Heat-bath dynamics of the paths of a 4-state Markov chain

A doubly infinite sequence of the letters a, b, c, d is a stationary Markov chain, whose transition matrix is [[2,1,1,1], [2,1,1,1], [1,3,1,0], [0,1,3,1]]/5. At rate 1 each site is redrawn given all the others. Bound the generator's gap Δ in equilibrium.

All bounds are rounded outwards (lower ones down, upper ones up). The percentage width comes from the printed bounds, as does the percentage after “at least”, which is rounded down.

Minus the generator is H = Σhᵢ, with projectors hᵢ = 1 − (conditional average over site i). In each context, with a dot for that site, the odds of a:b:c:d are
4:2:1:0 in a·a b·a
2:1:3:1 in a·b b·b
2:1:1:3 in a·c b·c
2:1:0:1 in a·d b·d
2:6:1:0 in c·a
1:3:3:0 in c·b
1:3:1:0 in c·c
1:3:0:0 in c·d
0:2:3:0 in d·a
0:1:9:1 in d·b
0:1:3:3 in d·c
0:1:0:1 in d·d
The moves connect all fillings of 2 or more sites, so only constants are invariant.

Path coupling gives Δ ≥ κ if a one-site difference between two copies always heals faster, by κ, than it spreads. The same update rule extends to forbidden configurations, so the copies may pass through those. The difference heals at rate 1, and spreads at the total variation by which it shifts a neighbour's law. When the site beyond is a, b, c, d, that is:
difference | left | right | worst total
a/b | 3/7, 3/7, 20/63, 17/55 | 0, 0, 0, 0 | 3/7
a/c | 3/7, 3/7, 4/45, 3/7 | 8/21, 2/7, 18/35, 1/2 | 33/35
a/d | 1/4, 1/4, 1/9, 3/5 | 4/7, 30/77, 2/7, 1/2 | 41/35
b/c | 2/7, 2/7, 8/35, 30/77 | 8/21, 2/7, 18/35, 1/2 | 348/385
b/d | 3/7, 3/7, 3/7, 9/11 | 4/7, 30/77, 2/7, 1/2 | 107/77
c/d | 9/28, 9/28, 1/5, 3/7 | 22/45, 37/77, 23/35, 1/2 | 38/35
So κ = 1 − 107/77 = −30/77, which fails.

H² is H plus anticommutators, and only nearby ones can be negative. They obey {hᵢ,hⱼ} ≥ −c(hᵢ + hⱼ), with c the largest canonical correlation below 1 between the two sites, given the rest. The leading cases, one for each nonzero value:
context | joint weights | c²
a··a | [[8,4,2,0], [4,2,1,0], [2,6,1,0], [0,2,3,0]] | 735x² − 236x + 16 = 0, x = 0.22384
a··b | [[4,2,6,2], [2,1,3,1], [1,3,3,0], [0,1,9,1]] | 26411x² − 6566x + 396 = 0, x = (67 + √133)/539
a··c | [[4,2,2,6], [2,1,1,3], [1,3,1,0], [0,1,3,3]] | (49x − 6)(245x − 47) = 0, x = 47/245
a··d | [[4,2,0,2], [2,1,0,1], [1,3,0,0], [0,1,0,1]] | 1568x² − 434x + 27 = 0, x = (31 + √97)/224
c··c | [[2,1,1,3], [6,3,3,9], [1,3,1,0], [0,0,0,0]] | 0.19782
c··d | [[2,1,0,1], [6,3,0,3], [1,3,0,0], [0,0,0,0]] | 47/252
d··a | [[0,0,0,0], [4,2,1,0], [6,18,3,0], [0,2,3,0]] | 40425x² − 11920x + 784 = 0, x = 0.19583
d··b | [[0,0,0,0], [2,1,3,1], [3,9,9,0], [0,1,9,1]] | 207515x² − 59003x + 3744 = 0, x = 0.18874
d··c | [[0,0,0,0], [2,1,1,3], [3,9,3,0], [0,1,3,3]] | 94325x² − 44289x + 3324 = 0, x = 0.37575
d··d | [[0,0,0,0], [2,1,0,1], [3,9,0,0], [0,1,0,1]] | (10x − 1)(88x − 27) = 0, x = 27/88
So c ≤ 0.613: H² ≥ (1 − 2c)H has coefficient −0.226 and fails.

The transfer matrix on a, b, c, d is [[2,1,1,1], [2,1,1,1], [1,3,1,0], [0,1,3,1]]/5. From x(x − 1)(25x² + 2) = 0 its top eigenvalue is 1, with left vector (39, 41, 35, 20) and right (1, 1, 1, 1). So P(aa) = 26/225, P(ab) = 13/225, P(ac) = 13/225, P(ad) = 13/225, P(ba) = 82/675, P(bb) = 41/675, P(bc) = 41/675, P(bd) = 41/675, P(ca) = 7/135, P(cb) = 7/45, P(cc) = 7/135, P(db) = 4/135, P(dc) = 4/45, P(dd) = 4/135.

Upper bounds. A test function Σₓe^(ikx)uₓ gives Δ ≤ f/S, its Dirichlet form over its variance, per site. Below, [w] is 1 where the string w occurs and 0 elsewhere. For u = [c] at k = π/2, f sums probability × rate × |change|² over one direction of each move that contributes: a(c→a)a 13/1125 × 4/7 × 1; a(c→a)b 13/375 × 2/7 × 1; a(c→a)c 13/1125 × 2/7 × 1; a(c→b)a 13/1125 × 2/7 × 1; a(c→b)b 13/375 × 1/7 × 1; a(c→b)c 13/1125 × 1/7 × 1; a(d→c)b 13/1125 × 3/7 × 1; a(d→c)c 13/375 × 1/7 × 1; b(c→a)a 41/3375 × 4/7 × 1; b(c→a)b 41/1125 × 2/7 × 1; b(c→a)c 41/3375 × 2/7 × 1; b(c→b)a 41/3375 × 2/7 × 1; b(c→b)b 41/1125 × 1/7 × 1; b(c→b)c 41/3375 × 1/7 × 1; b(d→c)b 41/3375 × 3/7 × 1; b(d→c)c 41/1125 × 1/7 × 1; c(c→a)a 7/675 × 2/9 × 1; c(c→a)b 7/225 × 1/7 × 1; c(c→a)c 7/675 × 1/5 × 1; c(c→b)a 7/675 × 2/3 × 1; c(c→b)b 7/225 × 3/7 × 1; c(c→b)c 7/675 × 3/5 × 1; d(c→b)a 4/225 × 2/5 × 1; d(c→b)b 4/75 × 1/11 × 1; d(c→b)c 4/225 × 1/7 × 1; d(d→c)b 4/675 × 9/11 × 1; d(d→c)c 4/225 × 3/7 × 1. S is the Fourier sum of the covariances at all distances, and both come from unrounded values. The best few distinct bounds from each length of string, with k the best multiple of π/2 or π/3 for each u:
u | mean | covariance at distance 0, 1, … | k | S | f | Δ ≤
[c] | 7/27 | 140/729, −56/3645, −56/3645 | π/2 | 140/621 | 0.1435 | 0.637
[a] − [c] | 4/135 | 0.547, 0.0569, −772/18225 | π/3 | 0.6520 | 0.4156 | 0.638
[b] − [c] | 2/45 | 1136/2025, −214/2025, −46/2025 | π | 0.715 | 0.438 | 0.613
[b] − [d] | 7/45 | 866/2025, −49/2025, −416/10125 | π/2 | 0.517 | 0.320 | 0.619
[cb] | 7/45 | 266/2025, −49/2025, −56/10125 | 2π/3 | 0.1646 | 0.1402 | 0.852
[dc] | 4/45 | 164/2025, −16/2025, −16/2025 | π/2 | 508/5175 | 0.0778 | 0.793
Optimizing u on 2, 3, 4, 5 sites (10, 35, 123, 432 parameters, 1 s) gives Δ ≤ 0.377, 0.370, 0.369, 0.369 at k = π/2.

Lower bounds. Let εₘ be the least nonzero level of m consecutive terms with the worst fixed boundary. Terms more than 1 apart commute, so their products are ≥ 0, and ‖h‖ ≤ 1. Squaring the block and adding its translates, as Knabe did, then gives Δ ≥ (mεₘ − 1)/(m − 1). Gosset and Mozgunov's weights j(m + 1 − j) on the terms give (25/21)(ε₄ − 1/5) at m = 4. A semidefinite program also finds a γ for which H² − γH splits into positive m-term pieces and positive distant products, so Δ ≥ γ.
m | largest matrix | εₘ ≥ | that boundary | Knabe | Gosset–Mozgunov | unknowns in the program | γ | seconds
2 | 14 | 0.3870 | d…c | none | none | 54 | 0.236 | 0.1
3 | 49 | 0.3879 | d…c | 0.0818 | 0.122 | 877 | 0.357 | 0.7
4 | 172 | 0.3863 | d…b | 0.181 | 0.221 | – | not run | 0.1

So 0.357 ≤ Δ ≤ 0.369, a width of 3.3% of the upper bound. The level ε₄ exceeds Δ by at least 4.6%.